23 free fermions in a floor plan of nine rectangles

· A B ·
C D E F
G H I ·

The lettered columns are 2, 2, 3 and 2 wide, and the rows, from the top, 1, 2 and 2 high. Spinless fermions fill the lowest 23 levels λₙ of the continuum −∇² in their union, which has hard walls. Bound each level and the total energy. What would spin change?

Bounds are rounded outwards (lower ones down, upper ones up). Gaps and percentages come from the printed bounds.

With area 37, the Li–Yau bound on the sum is 2π×23²/37 ≥ 89.83. Cutting the region into rectangles, and freeing each side that isn't entirely wall, lowers every level. A rectangle's levels are π² times the sum of (half-waves/length)² along x and y:

piece | size | hard on | levels/π²
ABDEHI | 5×5 | bottom, top | 0 + (1/5)² = 1/25; (1/5)² + (1/5)² = 2/25; 0 + (2/5)² = 4/25; (1/5)² + (2/5)² = 1/5; (2/5)² + (1/5)² = 1/5; (2/5)² + (2/5)² = 8/25; 0 + (3/5)² = 9/25; (1/5)² + (3/5)² = 2/5; (3/5)² + (1/5)² = 2/5; (2/5)² + (3/5)² = 13/25; (3/5)² + (2/5)² = 13/25; 0 + (4/5)² = 16/25; (1/5)² + (4/5)² = 17/25; (4/5)² + (1/5)² = 17/25; (3/5)² + (3/5)² = 18/25; (2/5)² + (4/5)² = 4/5; (4/5)² + (2/5)² = 4/5; too high: 0 + 1 = 1
CG | 2×4 | left, bottom, top | (1/4)² + (1/4)² = 1/8; (1/4)² + (1/2)² = 5/16; (1/4)² + (3/4)² = 5/8; (3/4)² + (1/4)² = 5/8; (3/4)² + (1/2)² = 13/16; too high: (1/4)² + 1 = 17/16
F | 2×2 | right, bottom, top | (1/4)² + (1/2)² = 5/16; (3/4)² + (1/2)² = 13/16; too high: (1/4)² + 1 = 17/16

Hard partitions raise every level:

piece | size | levels/π²
ABDEHI | 5×5 | (1/5)² + (1/5)² = 2/25; (1/5)² + (2/5)² = 1/5; (2/5)² + (1/5)² = 1/5; (2/5)² + (2/5)² = 8/25; (1/5)² + (3/5)² = 2/5; (3/5)² + (1/5)² = 2/5; (2/5)² + (3/5)² = 13/25; (3/5)² + (2/5)² = 13/25; (1/5)² + (4/5)² = 17/25; (4/5)² + (1/5)² = 17/25; (3/5)² + (3/5)² = 18/25; (2/5)² + (4/5)² = 4/5; (4/5)² + (2/5)² = 4/5; (3/5)² + (4/5)² = 1; (4/5)² + (3/5)² = 1; (1/5)² + 1 = 26/25; 1 + (1/5)² = 26/25; (2/5)² + 1 = 29/25; 1 + (2/5)² = 29/25; too high: (4/5)² + (4/5)² = 32/25
CG | 2×4 | (1/2)² + (1/4)² = 5/16; (1/2)² + (1/2)² = 1/2; (1/2)² + (3/4)² = 13/16; 1 + (1/4)² = 17/16; too high: (1/2)² + 1 = 5/4
F | 2×2 | (1/2)² + (1/2)² = 1/2; too high: (1/2)² + 1 = 5/4

Crouzeix–Raviart levels μₙ on triangles of diameter at most h give 1/λₙ ≤ 1/μₙ + (0.1893h)² (Liu). This proves λ₃₀ ≥ 12.4, which lets the Lehmann–Goerisch method turn 29 piecewise polynomial Ritz functions into lower bounds. Level by level, there are four lower bounds and two upper ones:

n | ≥ cut | ≥ enclosing 9×5 box | ≥ Liu | ≥ Lehmann | ≤ Ritz | ≤ partitioned
1 | 0.39 | 0.51 | 0.62 | 0.62617 | 0.62618 | 0.79
2 | 0.78 | 0.88 | 1.21 | 1.22470 | 1.22471 | 1.98
3 | 1.23 | 1.49 | 1.88 | 1.89218 | 1.89220 | 1.98
4 | 1.57 | 1.70 | 2.03 | 2.05040 | 2.05042 | 3.09
5 | 1.97 | 2.06 | 2.74 | 2.76662 | 2.76664 | 3.16
6 | 1.97 | 2.34 | 3.03 | 3.06293 | 3.06295 | 3.95
7 | 3.08 | 2.67 | 3.64 | 3.67694 | 3.67696 | 3.95
8 | 3.08 | 3.44 | 3.91 | 3.94494 | 3.94496 | 4.94
9 | 3.15 | 3.52 | 3.99 | 4.02291 | 4.02292 | 4.94
10 | 3.55 | 3.67 | 4.84 | 4.90090 | 4.90092 | 5.14
11 | 3.94 | 4.04 | 4.94 | 4.99989 | 4.99990 | 5.14
12 | 3.94 | 4.62 | 5.39 | 5.46263 | 5.46267 | 6.72
13 | 5.13 | 4.64 | 6.11 | 6.19629 | 6.19632 | 6.72
14 | 5.13 | 4.78 | 6.45 | 6.54292 | 6.54300 | 7.11
15 | 6.16 | 5.50 | 6.54 | 6.62838 | 6.62841 | 7.90
16 | 6.16 | 5.96 | 6.90 | 6.99892 | 6.99897 | 7.90
17 | 6.31 | 6.36 | 7.55 | 7.67434 | 7.67445 | 8.02
18 | 6.71 | 6.43 | 7.72 | 7.85140 | 7.85150 | 9.87
19 | 6.71 | 6.59 | 8.26 | 8.41331 | 8.41361 | 9.87
20 | 7.10 | 6.80 | 8.40 | 8.55450 | 8.55490 | 10.27
21 | 7.89 | 7.41 | 9.28 | 9.46074 | 9.46124 | 10.27
22 | 7.89 | 7.54 | 9.73 | 9.93260 | 9.93350 | 10.49
23 | 8.01 | 7.93 | 9.85 | 10.05762 | 10.05805 | 11.45

Below, bracketing sums the cut and partitioned columns, and the finer Liu row and the last row sum theirs. The other rows are separate runs. Rows with a polynomial degree use Lehmann–Goerisch and Ritz, on meshes that are plain or graded towards the re-entrant corners. Liu's totals are compared with the last upper bound.

method | size | total ≥ | total ≤ | gap/upper | time
bracketing | 3 and 3 pieces | 101 | 146 | 31% | –
Liu, h = 0.79 | 478 edges | 104.0 | – | 18% | 70 ms
Liu, h = 0.20 | 7960 edges | 125.0 | – | 1.5% | 1.5 s
degree 2 | 143 functions | no bound, as Ritz value 29 is 13.72 | 134.5 | – | 10 ms
degree 3 | 340 functions | 122.1 | 127.6 | 4.3% | 40 ms
degree 3, graded | 646 functions | 124.5 | 127.4 | 2.3% | 70 ms
degree 5, graded | 2726 functions | 126.9422 | 126.9454 | 0.0025% | 0.3 s

With spin ½, the 23 particles can share orbitals.

up, down | lower | upper | share of the polarized energy
22, 1 | 117.51 | 117.52 | 93%
21, 2 | 108.80 | 108.81 | 86%
20, 3 | 101.23 | 101.24 | 80%
19, 4 | 94.730 | 94.732 | 75%
18, 5 | 89.083 | 89.085 | 70%
17, 6 | 84.295 | 84.296 | 66%
16, 7 | 80.297 | 80.299 | 63%
15, 8 | 77.243 | 77.245 | 61%
14, 9 | 74.638 | 74.639 | 59%
13, 10 | 72.996 | 72.997 | 58%
12, 11 | 71.799 | 71.801 | 57%